Testing six moments of two boson modes

The a are boson annihilation operators. Does any state have these means?
  (a) ⟨a₁a₂³⟩ = −0.2, ⟨a₂†a₂⟩ = 0.15, ⟨a₂†³a₁⟩ = 0.2, ⟨a₂†²a₂²⟩ = 0.1, ⟨a₂†a₁²a₂⟩ = 0.2, ⟨a₁†a₂†a₁a₂⟩ = 0.15
  (b) ⟨a₁a₂³⟩ = 1.2, ⟨a₂†a₂⟩ = 1.14, ⟨a₂†³a₁⟩ = 0.5, ⟨a₂†²a₂²⟩ = 1.14, ⟨a₂†a₁²a₂⟩ = 0.4, ⟨a₁†a₂†a₁a₂⟩ = 0.24
  (c) ⟨a₁a₂³⟩ = 0.1, ⟨a₂†a₂⟩ = 0.6, ⟨a₂†³a₁⟩ = 0.7, ⟨a₂†²a₂²⟩ = 0.1, ⟨a₂†a₁²a₂⟩ = −0.5, ⟨a₁†a₂†a₁a₂⟩ = 0.3
  (d) ⟨a₁a₂³⟩ = 0.4, ⟨a₂†a₂⟩ = 0.6, ⟨a₂†³a₁⟩ = 1.4, ⟨a₂†²a₂²⟩ = 0.4, ⟨a₂†a₁²a₂⟩ = 0, ⟨a₁†a₂†a₁a₂⟩ = 0.05

(a) For A = x₁·a₁†a₂ + x₂·a₁a₂ + x₃·a₂†² with real x, every state has ⟨A†A⟩ = xᵀMx ≥ 0. Here Mᵢⱼ is the real part of ⟨Oᵢ†Oⱼ⟩, for the operators O in A. The given means are real, so the adjoint of each operator has the same mean:
  M₁₁ = ⟨a₂†a₂⟩ + ⟨a₁†a₂†a₁a₂⟩; M₁₂ = ⟨a₂†a₁²a₂⟩; M₁₃ = ⟨a₂†³a₁⟩
  M₂₂ = ⟨a₁†a₂†a₁a₂⟩; M₂₃ = ⟨a₁a₂³⟩
  M₃₃ = 2 + 4⟨a₂†a₂⟩ + ⟨a₂†²a₂²⟩
With the given numbers, M = [[0.3, 0.2, 0.2], [0.2, 0.15, −0.2], [0.2, −0.2, 2.7]]. No principal 2 × 2 minor is negative. Completing squares,
  20xᵀMx = (2/3)(3x₁ + 2x₂ + 2x₃)² + (1/3)(x₂ − 20x₃)² − 82x₃².

The squared forms are independent, so a negative coefficient makes xᵀMx negative for some x, and no state has these means. For example, A = −5a₁a₂ + 4a₁†a₂ − a₂†² demands 2 + 20⟨a₂†a₂⟩ + 10⟨a₁a₂³⟩ − 8⟨a₂†³a₁⟩ − 40⟨a₂†a₁²a₂⟩ + 41⟨a₁†a₂†a₁a₂⟩ + ⟨a₂†²a₂²⟩ ≥ 0, but 2 + 20·0.15 + 10·(−0.2) − 8·0.2 − 40·0.2 + 41·0.15 + 0.1 = −0.35.

(b) With the given numbers, M = [[1.38, 0.4, 0.5], [0.4, 0.24, 1.2], [0.5, 1.2, 7.7]]. Completing squares,
  50xᵀMx = (4/3)(5x₁ + 3x₂ + 15x₃)² + (5/17)(−15x₁ + 17x₃)² − (1556/51)x₁².

No state has these means: A = −6a₁a₂ + a₁†a₂ + a₂†² demands 2 + 5⟨a₂†a₂⟩ − 12⟨a₁a₂³⟩ + 2⟨a₂†³a₁⟩ − 12⟨a₂†a₁²a₂⟩ + 37⟨a₁†a₂†a₁a₂⟩ + ⟨a₂†²a₂²⟩ ≥ 0, but 2 + 5·1.14 − 12·1.2 + 2·0.5 − 12·0.4 + 37·0.24 + 1.14 = −0.48.

(c) With the given numbers, M = [[0.9, −0.5, 0.7], [−0.5, 0.3, 0.1], [0.7, 0.1, 4.5]]. Completing squares,
  10xᵀMx = (1/3)(−5x₁ + 3x₂ + x₃)² + (2/3)(x₁ + 13x₃)² − 68x₃².

No state has these means: A = 5a₁a₂ + 3a₁†a₂ − a₂†² demands 2 + 13⟨a₂†a₂⟩ − 10⟨a₁a₂³⟩ − 6⟨a₂†³a₁⟩ + 30⟨a₂†a₁²a₂⟩ + 34⟨a₁†a₂†a₁a₂⟩ + ⟨a₂†²a₂²⟩ ≥ 0, but 2 + 13·0.6 − 10·0.1 − 6·0.7 + 30·(−0.5) + 34·0.3 + 0.1 = −0.1.

(d) With the given numbers, M = [[0.65, 0, 1.4], [0, 0.05, 0.4], [1.4, 0.4, 4.8]]. Completing squares,
  20xᵀMx = (x₂ + 8x₃)² + (1/2)(7x₁ + 8x₃)² − (23/2)x₁².

No state has these means: A = 4a₁a₂ + 2a₁†a₂ − a₂†² demands 2 + 8⟨a₂†a₂⟩ − 8⟨a₁a₂³⟩ − 4⟨a₂†³a₁⟩ + 16⟨a₂†a₁²a₂⟩ + 20⟨a₁†a₂†a₁a₂⟩ + ⟨a₂†²a₂²⟩ ≥ 0, but 2 + 8·0.6 − 8·0.4 − 4·1.4 + 20·0.05 + 0.4 = −0.6.